Vibrational levels v = 0 to 5 of ¹⁵N³⁴S⁺

The ¹Σ⁺ state of ¹⁵N³⁴S⁺, not rotating, is modelled in cm⁻¹ on the whole line by

H = −7.145 d²/dx² + V, V = 65400y² − 1000y³ − 2000y⁴ + 1000y⁵ + 8000y⁶, y = 1 − e⁻ˣ < 1.

Here x = 2.1(r − 1.446) for a bond length r in Å, and the reduced mass 10.405 u gives the kinetic coefficient K = 7.145. V was fitted to CCSD(T)/def2-TZVPP energies from 1.26 to 1.69 Å (rms error 5 cm⁻¹ about its unrounded minimum) and made to keep a single well outside that range; the rounded numbers define H.

Enclose the eigenvalues E₀ < … < E₅. Could a single Morse curve have these 6 levels? All claims are about this model, not about experiment.

Bounds, including derived ones and any figure marked "at least", are rounded outwards (lower ones down, upper ones up). Unless stated otherwise, widths and differences come from the printed numbers.

A lower bound on E₅ from a trial function needs one on E₆ first. The Morse curve M = 65100(y − 0.0005)² − 3 lies under V, since V − M ≈ 2.984 + 65.1y + 300y² − 1000y³ − 2000y⁴ + 1000y⁵ + 8000y⁶ is never negative for y ≤ 1 (Sturm's theorem). Its levels, 1363.341(v + ½) − 7.145(v + ½)² − 3, are lower bounds by the min–max principle: E₀ ≥ 676.8, E₁ ≥ 2025.9, E₂ ≥ 3360.6, E₃ ≥ 4681.1, E₄ ≥ 5987.3, E₅ ≥ 7279.2 and E₆ ≥ 8556.8.

As trial functions take φ_v = exp(−(95.025 − v)x − 95.57e⁻ˣ) L_v^(190.05 − 2v)(191.14e⁻ˣ), with L a Laguerre polynomial. They are the eigenfunctions of a Morse curve close to 65260(y − 0.000471)², and their mean energies ε and variances σ² are rational. Kato's inequalities, ε − σ²/(β − ε) ≤ E_v ≤ ε + σ²/(ε − α) for E_(v−1) ≤ α < ε < β ≤ E_(v+1), pass each level's best bound so far to its neighbour. Going down, the first step is 7292.76209 − 53.955/(8556.8 − 7292.76209) for E₅. Going up from E₀ ≤ 681.6284, the first step is 2033.61670 + 25.741/1351.9883 for E₁.

v | ε | σ² | lower | upper
0 | 681.62832 | 12.56 | 681.6190 | 681.6284
1 | 2033.61670 | 25.741 | 2033.5974 | 2033.6358
2 | 3370.57109 | 23.126 | 3370.5536 | 3370.5884
3 | 4692.64703 | 19.172 | 4692.6323 | 4692.6616
4 | 5999.99533 | 26.299 | 5999.9749 | 6000.0155
5 | 7292.76209 | 53.955 | 7292.7194 | 7292.8039

Lehmann's method uses all functions at once: if (H − λ)(H − 8556.8) is negative on a j-dimensional space, at least j levels lie between λ and 8556.8, and as at most 6 lie below that, E_(6−j) > λ. Take exp(−(90.025 + k)x − 95.57e⁻ˣ) for k = 0, …, N − 1, which span φ₀ to φ₅ at N = 6. With Ritz values from above, the widths, in parts per million of the fundamental (1352 cm⁻¹), are as follows. The first row is the table above, and the others are taken before rounding. Only the first row's time includes optimizing the exponents.

functions | E₀ | E₁ | E₂ | E₃ | E₄ | E₅ | time
one each | 7.0 | 28 | 26 | 22 | 30 | 63 | 700 ms
N = 6 | <0.001 | <0.001 | 0.14 | 2.3 | 5.9 | 26 | 10 ms
N = 10 | <0.001 | <0.001 | <0.001 | 0.0013 | 0.051 | 0.26 | 10 ms
N = 14 | <0.001 | <0.001 | <0.001 | <0.001 | <0.001 | <0.001 | 20 ms

For v = 2 and 3, ε is provably below E_v (by up to 0.0025), so the mean alone would have been a false upper bound. The best of these enclosures for ¹⁵N³⁴S⁺, rounded outwards, are:

v | E_v | E_v − 2E_(v−1) + E_(v−2)
0 | [681.6195, 681.6196] | –
1 | [2033.6162, 2033.6163] | –
2 | [3370.5736, 3370.5737] | [−15.0395, −15.0391]
3 | [4692.6475, 4692.6476] | [−14.8837, −14.8833]
4 | [5999.9895, 5999.9896] | [−14.7321, −14.7317]
5 | [7292.7467, 7292.7468] | [−14.5850, −14.5846]

A Morse spectrum has equal second differences, so these levels are not one. Extrapolating it from the lowest three gives 10E₂ − 15E₁ + 6E₀ for v = 5. That lies in [7291.2085, 7291.2116], and is too low by at least 1.5 cm⁻¹.

Gaps and ratios use the printed bounds unless stated. Intermediate decimals and uncertified values are each rounded from full precision.